Choosing moments to bound the energy of a Möbius ladder with 4 rungs in the extended Hubbard model

The eight sites have one orbital each, and the 12 bonds are 1–2–…–8, 1–5, 1–8, 2–6, 3–7 and 4–8. The Hamiltonian is H = −t Σ hᵢⱼ + U Σ nᵢ↑nᵢ↓ + V Σ (nᵢ − 1)(nⱼ − 1), where hᵢⱼ = Σσ (c†ᵢσ cⱼσ + h.c.) hops along a bond. Here t = 1, U = 6 and V = 1.5 on the bonds, so energies are in units of t.

E₀ is the lowest energy of this finite lattice model with six electrons. Which of nine families of constraints raise a lower bound on it most?

Bounds are rounded outwards (lower ones down, upper ones up). Unless stated otherwise, gaps and percentages come from the printed numbers.

The one-electron levels are −3, −1 (twice), −0.414 (twice), 1 and 2.414 (twice), so six free electrons close a shell below a gap of 0.586, at a total of −10.00. With the interaction, the best determinant found, with Sᶻ = 1, gives E₀ ≤ −5.5713, and a Lanczos vector of spin 0 over 3136 determinants gives E₀ ≤ −6.8192. Their difference, 1.2479, serves as the correlation energy.

A ground state makes the matrix ⟨A†B⟩ positive semidefinite for A, B in any list of operators, and has ⟨A†(Σnᵢ − 6)⟩ = 0, so the least ⟨H⟩ under these conditions is a lower bound. The first list has 1, cᵢσ, nᵢ, nᵢ↑nᵢ↓, cᵢ↑cᵢ↓, the spins Sᵢ and their adjoints. Averaging over spin rotations and the 16 permutations of the sites that preserve H leaves 26 unknown moments, and the bound is −11.5910. No state has the optimal moments found. They make site 1 empty, single and double with probabilities p₀ = 0.250, p₁ = 0.750 and p₂ = 0.000, for which Cauchy–Schwarz limits √(⟨h₁₂⟩² + ⟨h₁₅⟩² + ⟨h₁₈⟩²) to √(8p₁)(√p₀ + √p₂) = 1.22, yet they have √(0.500² + 1.500² + 0.500²) = 1.66.

At site 1 the equations of motion are
  [c₁↑, H] = −c₂↑ − c₅↑ − c₈↑ + 6n₁↓c₁↑ + φc₁↑,
  [n₁↓c₁↑, H] = 6n₁↓c₁↑ + φn₁↓c₁↑ − (n₁↓c₂↑ − S⁻₁c₂↓ + c†₂↓c₁↑c₁↓) − (n₁↓c₅↑ − S⁻₁c₅↓ + c†₅↓c₁↑c₁↓) − (n₁↓c₈↑ − S⁻₁c₈↓ + c†₈↓c₁↑c₁↓),
where φ = 1.5(n₂ − 1) + 1.5(n₅ − 1) + 1.5(n₈ − 1) is the potential of the other sites.
They suggest some of these nine candidates, each taken together with adjoints, spin-rotated images and i ↔ j:
- Hubbard operators: nᵢ↓cᵢ↑ on the 8 sites
- bond hops: c†ᵢσ cⱼσ′ on the 12 bonds
- bond pairs: cᵢσ cⱼσ′ on the 12 bonds
- spin-dressed electrons: Sᶻᵢcⱼ↑ + S⁻ᵢcⱼ↓ on the 12 bonds
- pair-dressed holes: c†ⱼ↓cᵢ↑cᵢ↓ on the 12 bonds
- exchange operators: Sᵢ·Sⱼ on the 12 bonds
- spin-dressed Hubbard operators: Sᶻᵢ(nⱼ↓ − ½)cⱼ↑ + S⁻ᵢ(nⱼ↑ − ½)cⱼ↓ on the 12 bonds
- distant spin dressings: Sᶻᵢcₖ↑ + S⁻ᵢcₖ↓ on the 16 pairs i, k two bonds apart
- three-site operators: the spin-½ parts of c†cc, one factor per site, on the 24 connected triples

Each round tries every candidate left. The table gives the share of the remaining gap that it closes, and the best is kept. A row ends when its family is kept. We stop after six rounds. Figures for sets whose bounds aren't printed use unrounded values.

candidate | round 1 | round 2 | round 3 | round 4 | round 5 | round 6
Hubbard operators | 25% | 8% | 16% | 26%
bond hops | 39%
bond pairs | 16% | 20% | 17% | 17% | 12% | 1%
spin-dressed electrons | 0% | 16% | 27%
pair-dressed holes | 18% | 3% | 10% | 18% | 17%
exchange operators | 0% | 8% | 6% | 4% | 6% | 8%
spin-dressed Hubbard operators | 0% | 0% | 1% | 2% | 3% | 3%
distant spin dressings | 0% | 6% | 5% | 4% | 12% | 11%
three-site operators | 1% | 36%

round | added | moments | largest block | seconds for the kept set | E₀ ≥ | gap/correlation energy
1 | bond hops | 69 | 10 | 0.06 | −9.7214 | 233%
2 | three-site operators | 447 | 38 | 1.6 | −8.6770 | 149%
3 | spin-dressed electrons | 572 | 44 | 4.2 | −8.1687 | 108%
4 | Hubbard operators | 619 | 46 | 4.6 | −7.8244 | 81%
5 | pair-dressed holes | 702 | 52 | 7.2 | −7.6524 | 67%
6 | distant spin dressings | 843 | 60 | 7.9 | −7.5580 | 59%

The three-site operators work together with the bond hops: they raise the bound by 0.037 in round 1, but by 1.0444 in round 2. Once the bond hops are in, the gain from Hubbard operators falls from 1.191 to 0.229. Leaving one family out of the final set multiplies its gap by 3.6 (bond hops), 2.2 (three-site operators), 1.45 (spin-dressed electrons), 1.40 (Hubbard operators), 1.20 (pair-dressed holes) and 1.13 (distant spin dressings).

Here are some uncertified moments of the optima found, beside the symmetry-averaged trial state's. Some spin correlations are left out.

moment | round 1 | round 2 | round 6 | trial state
⟨n₁↑n₁↓⟩ | 0.015 | 0.015 | 0.033 | 0.047
⟨h₁₂⟩ | 0.701 | 0.710 | 0.569 | 0.514
⟨h₁₅⟩ | 0.931 | 0.770 | 0.893 | 1.111
⟨S₁·S₂⟩ | – | – | −0.079 | 0.002
⟨S₁·S₅⟩ | – | – | −0.273 | −0.313

The mean occupations per one-electron orbital, each rounded on its own, are:

level | round 1 | round 2 | round 6 | trial state
−3.000 | 2.000 | 1.977 | 1.796 | 1.801
−1.000 | 1.431 | 1.257 | 1.451 | 1.670
−0.414 | 0.569 | 0.688 | 0.504 | 0.314
1.000 | 0.000 | 0.049 | 0.088 | 0.082
2.414 | 0.000 | 0.043 | 0.103 | 0.075

With the multipliers checked in interval arithmetic, the families kept give −7.5580 ≤ E₀ ≤ −6.8192. For other values of V, here is the bracket with the first list and Hubbard operators, and the share of it that one more family closes.

V | 0 | 0.75 | 3 | 6
E₀ ≤ | −6.694 | −6.674 | −8.935 | −22.217
E₀ ≥ | −8.290 | −9.296 | −15.146 | −35.758
bond hops | 0% | 18% | 33% | 12%
bond pairs | 0% | 2% | 14% | 45%
spin-dressed electrons | 64% | 34% | 1% | 1%
pair-dressed holes | 3% | 3% | 1% | 1%
exchange operators | 0% | 0% | 0% | 0%
spin-dressed Hubbard operators | 20% | 9% | 0.2% | 1%
distant spin dressings | 43% | 24% | 2% | 0.4%
three-site operators | 15% | 8% | 2% | 2%